Randomly frozen atoms in a harmonic rectangular lattice: the zero-point energy

Atoms of mass 1 on the infinite rectangular lattice have one displacement x each. A site has 2 horizontal bonds and 2 vertical bonds. A bond costs ½K(x_i − x_j)², with K = 4 (horizontal) and 1 (vertical). Independently, with probability 1/4, each atom is frozen in place.
Bound the quantum ground-state energy per atom, e, with ħ = 1.

Bounds and ranges, including those in percent, are rounded outwards (lower ends down, upper ends up). Gaps and other percentages come from the printed bounds.

Let ξ = 1 or 0 be the factor on an atom's inverse mass, so that ξ_k = ⟨ξᵏ⟩ = 3/4 for every k ≥ 1. With D the force-constant matrix in mass-weighted coordinates, e = ½ tr √D per atom. This is 1.491297 to 1.491357 if every ξ = 1, and 0 if every ξ = 0. It is jointly concave in the ξ's and, as a trace norm, jointly convex in their square roots. By Jensen's inequality, the uniform crystal with ξ = 3/4 gives e ≤ 1.292, and that with ξ = 9/16 = ⟨√ξ⟩² gives e ≥ 1.118. The latter is also the energy of two pure domains, up to rounding.

At most μ₀ = 3/4 mode per atom can have ω > 0. The moments μ_k = tr Dᵏ per atom are sums over closed walks on the atoms. Staying has the weight 10/m, and stepping along a bond −K/m. Using one atom j times brings a factor ξ_j:
μ₁ = 10ξ₁ = 15/2
μ₂ = 100ξ₂ + 34ξ₁² = 753/8
μ₃ = 1000ξ₃ + 1020ξ₁ξ₂ = 5295/4
μ₄ = 10000ξ₄ + 13600ξ₁ξ₃ + 7314ξ₂² + 1284ξ₁²ξ₂ + 128ξ₁⁴ = 317541/16
μ₅ = 100000ξ₅ + 170000ξ₁ξ₄ + 195700ξ₂ξ₃ + 32100ξ₁²ξ₃ + 32100ξ₁ξ₂² + 6400ξ₁³ξ₂ = 2478525/8

Now 2e sums ω over the modes, and μ_k sums ω²ᵏ. By Hölder's inequality, e ≤ ½√(μ₀μ₁) ≤ 1.1859 and e ≥ ½√(μ₁³/μ₂) ≥ 1.0585. Polynomials that are nonnegative for ω ≥ 0 and have no odd power beyond ω, summed over the modes, do better:
(ω − 2)²(ω − 4)²(ω² + 12ω + 44) = ω⁶ − 48ω⁴ + 1200ω² − 3456ω + 2816 ≥ 0, so 6912e ≤ 2816μ₀ + 1200μ₁ − 48μ₂ + μ₃, or e ≤ 1.1456.
ω(ω − 3)²(ω − 4)²(61ω³ + 854ω² + 4309ω + 8232) = 61ω⁸ − 3194ω⁶ + 64621ω⁴ − 762480ω² + 1185408ω ≥ 0, so 2370816e ≥ 762480μ₁ − 64621μ₂ + 3194μ₃ − 61μ₄, or e ≥ 1.1192.

Such polynomials with n double roots need the moments up to μ_2n, and the best roots are Gauss nodes. The moments are exact, from an expansion in the fluctuations of ξ with the listed number of terms.
n | μ_2n/μ_(2n−1) | terms | e ≥ | e ≤ | gap/upper bound | seconds from n − 1 to n
2 | 15.0 | 220 | 1.1226 | 1.1446 | 1.9% | 0.003
3 | 16.1 | 1208 | 1.1349 | 1.1409 | 0.53% | 0.007
4 | 16.7 | 6124 | 1.13818 | 1.14015 | 0.17% | 0.02
5 | 17.0 | 29620 | 1.13927 | 1.13997 | 0.061% | 0.09
6 | 17.3 | 140232 | 1.139645 | 1.139924 | 0.024% | 0.5
8 | 17.7 | 3007764 | 1.139853 | 1.139902 | 0.0043% | 15
In all, 1.139853 ≤ e ≤ 1.139902.

The random mixture lies 1.907% to 1.916% above two pure domains. At other probabilities, with n = 7:
probability | μ₁ | μ₂ | e ≥ | e ≤ | excess over domains
0.1 | 9 | 117.54 | 1.35304 | 1.35366 | 0.80% to 0.86%
0.5 | 5 | 58.5 | 0.771315 | 0.771322 | 3.438% to 3.444%
0.75 | 2.5 | 27.125 | 0.390691 | 0.390692 | 4.788% to 4.793%
0.9 | 1 | 10.34 | 0.157396 | 0.157397 | 5.538% to 5.544%